Weighted clusters for the transverse-field Ising ferromagnet on the triangle-decorated lonsdaleite lattice, J = (−1, −1, −1, −1), h = 2.5

Spins 1/2 with Pauli matrices X, Y, Z sit on the infinite lonsdaleite lattice with an extra site joined to both ends of every bond. Its 3D cell has twelve sites (A1 to A4, B1 to B6, C1, C2), and A4(−1,0,0) is A4 shifted by (−1,0,0) cells. Each cell's 24 bonds form four symmetry classes:
class 1, J₁ = −1: A1–A4, A1–A4(−1,0,0), A1–A4(0,1,0), A2–A3, A2–A3(−1,0,0), A2–A3(0,1,0) (original bonds, making sheets)
class 2, J₂ = −1: A1–B1, A1–B2, A1–B5, A2–B3, A2–B4, A2–B6, A3–B3, A3–B4(0,−1,0), A3–B6(1,0,0), A4–B1(0,−1,0), A4–B2, A4–B5(1,0,0) (making sheets)
class 3, J₃ = −1: A1–A2, A3–A4(0,0,1) (original bonds, making dimers)
class 4, J₄ = −1: A1–C1, A2–C1, A3–C2, A4–C2(0,0,−1) (making three-site paths)
H = Σ J ZᵢZⱼ − h Σ Xᵢ counts each bond once, with h = 2.5. Bound the ground-state energy per site, e.

Bounds are rounded outwards (lower ones down, upper ones up). Gaps and percentages come from the printed numbers.

Let z₁, z₂, z₃, z₄ be the means of ⟨ZZ⟩ over each class and x(A), x(B), x(C) those of ⟨X⟩ over each letter's sites. Then e = −0.5 z₁ − z₂ − (1/6)z₃ − (1/3)z₄ − (5/6)x(A) − 1.25 x(B) − (5/12)x(C). A site's X term anticommutes with its half of its bonds, of norm 4 at an A site, 1 at a B site and 1 at a C site. Their squares add, so e ≥ −(1/3)√(2.5² + 4²) − (1/2)√(2.5² + 1²) − (1/6)√(2.5² + 1²) ≥ −3.3674.

Any state bounds e from above. These repeat a unit along the given cell vectors, perhaps with commuting or disjoint gates on top, so that interval arithmetic can evaluate them on the infinite lattice.
optimized unit | repeated by | e ≤
twelve unentangled spins | (1,0,0) (0,1,0) (0,0,1) | −2.9604
twelve spins with 24 commuting gates exp(−iθSᶻSᶻ), one a bond, in local axes | (1,0,0) (0,1,0) (0,0,1) | −2.9691
two 12-site clusters | (1,0,0) (0,1,0) (0,0,2) | −2.9662
one 12-site cluster joined by three 4-site gates | (1,0,0) (0,1,0) (0,0,1) | −2.9694

For Anderson's cluster bound, spread one cell's total couplings, −6 for z₁, −12 for z₂, −2 for z₃, −4 for z₄, −10 for x(A), −15 for x(B) and −5 for x(C), over the matching terms in a cluster, to make an operator W. Averaged over its symmetry copies, ⟨W⟩ = 12e in the ground state, so e ≥ λ/12 for its lowest eigenvalue λ. The weights can be tuned, and other terms added with weights that cancel over equivalent places, since neither changes that average. These are five of 38 clusters tried with tuned weights, each the best trade-off of bound and simplicity in its size range, except IV, picked as a weaker contrast:
I, a class-2 bond with five of its seven neighbours: A1, B1, A4(0,1,0), C1, A2, A4, A4(−1,0,0)
II, A1 with its eight neighbours: A1, C1, A2, B1, B2, B5, A4, A4(−1,0,0), A4(0,1,0)
III, A1 with seven of its eight neighbours and three further sites: A1, A2, B1, B2, B5, A4, A4(−1,0,0), A4(0,1,0), C2(0,0,−1), C2(−1,0,−1), C2(0,1,−1)
IV, a class-4 bond with three of its seven neighbours and six further sites: A1, C1, A4, A4(−1,0,0), A4(0,1,0), A3(0,0,−1), A3(−1,0,−1), A3(0,1,−1), B3(0,0,−1), B4(0,0,−1), B6(0,0,−1)
V, a class-2 bond with its seven neighbours and four further sites: A1, B1, A4(0,1,0), C1, A2, B2, B5, A4, A4(−1,0,0), C2(0,0,−1), C2(−1,0,−1), A3(0,0,−1), A3(−1,0,−1)

The table has certified lower bounds on e, with the number of free weights in brackets. The gap is from a row's best bound to the best trial state's energy, relative to that energy's magnitude, 2.9694.
cluster | sites | bonds by class | equal weights | tuned weights | added pair terms | added three-site terms | gap | seconds
I | 7 | 3+2+1+2 | −3.0613 | −2.9918 (6) | −2.9870 (21) | −2.9866 (69) | 0.58% | 1
II | 9 | 3+6+1+2 | −3.0373 | −2.9803 (4) | −2.9802 (8) | −2.9802 (12) | 0.36% | 0.4
III | 11 | 3+6+1+3 | −3.0322 | −2.9847 (3) | −2.9846 (5) | −2.9846 (7) | 0.51% | 2
IV | 11 | 3+3+3+1 | −3.1047 | −3.0503 (2) | −3.0266 (5) | −3.0258 (20) | 1.9% | 2
V | 13 | 3+6+3+6 | −3.0781 | −2.9757 (14) | not run | not run | 0.21% | 16
On V, tuned weights close 94% of the gap from −3.0781. The 9 sites of II beat the 11 of IV by 0.0456.

Number the sites of II from 1 to 9. Each row's terms share its weight evenly.
for | terms | equal weight | mean in a ground state of that W | tuned weight
z₁ | 1–7, 1–8, 1–9 | −6 | 0.757 | −6
z₂ | 1–4, 1–5, 1–6 | −6 | 0.540 | −9
z₂ | 4–9, 5–7, 6–8 | −6 | 0.506 | −3
z₃ | 1–3 | −2 | 0.757 | −2
z₄ | 1–2 | −2 | 0.540 | −3
z₄ | 2–3 | −2 | 0.506 | −1
x(A) | 1 | −2 | 0.281 | −6.3
x(A) | 3 | −2 | 0.622 | −0.9
x(A) | 7, 8, 9 | −6 | 0.622 | −2.8
x(B) | 4, 5, 6 | −15 | 0.825 | −15
x(C) | 2 | −5 | 0.825 | −5
Equal weights let x(A) be 0.281 on site 1 but 0.622 on the equivalent site 7. Tuning gives these two terms the weights −6.3 and −0.93, and both means become 0.451 in a mixture of the tuned W's lowest states. With these rounded weights, interval Cholesky factorization proves W ≥ −35.7639, so e ≥ −2.9804. The table's −2.9803 comes from a separate certificate, with the weights tuned to seven decimals.

The best lower bound is the table's entry for V with tuned weights, whose certificate isn't printed. So −2.9757 ≤ e ≤ −2.9694, which is 0.0090 to 0.0153 below the unentangled state's −2.9604. Quantum Monte Carlo on 1728 sites at temperature 1/10 gives an uncertified −2.9701 ± 0.0008.
uncertified mean | optimum of cluster V | best trial state | difference × coefficient in e
z₁ | 0.8087 | 0.8304 | −0.0109
z₂ | 0.5371 | 0.5459 | −0.0088
z₃ | 0.8074 | 0.8316 | −0.0040
z₄ | 0.5323 | 0.5457 | −0.0045
x(A) | 0.4329 | 0.4048 | 0.0234
x(B) | 0.8164 | 0.8103 | 0.0076
x(C) | 0.8181 | 0.8103 | 0.0033
The last column adds up to 0.0061, which differs from cluster V's gap of 0.0063 owing to rounding.

Retuning cluster II, without added terms, at other values of h gives these bounds, beside some of its uncertified means:
h | e ≥ | x(A) | x(B) | x(C)
1 | −2.1798 | 0.13 | 0.45 | 0.45
1.5 | −2.3875 | 0.22 | 0.61 | 0.61
2 | −2.6570 | 0.32 | 0.73 | 0.73
3 | −3.3530 | 0.60 | 0.89 | 0.89
3.5 | −3.7671 | 0.73 | 0.93 | 0.93
4.5 | −4.6726 | 0.87 | 0.97 | 0.97
Used as a trial state at another h, the original ground state has energy e + (−(1/3)x(A) − 0.5 x(B) − (1/6)x(C))(h − 2.5), which can't be below that row's bound. Since e ≤ −2.9694, h = 3 gives (1/3)x(A) + 0.5 x(B) + (1/6)x(C) ≤ (−3.3530 + 2.9694)/(−0.5) ≤ 0.768 and h = 2 gives (1/3)x(A) + 0.5 x(B) + (1/6)x(C) ≥ (−2.6570 + 2.9694)/0.5 ≥ 0.624.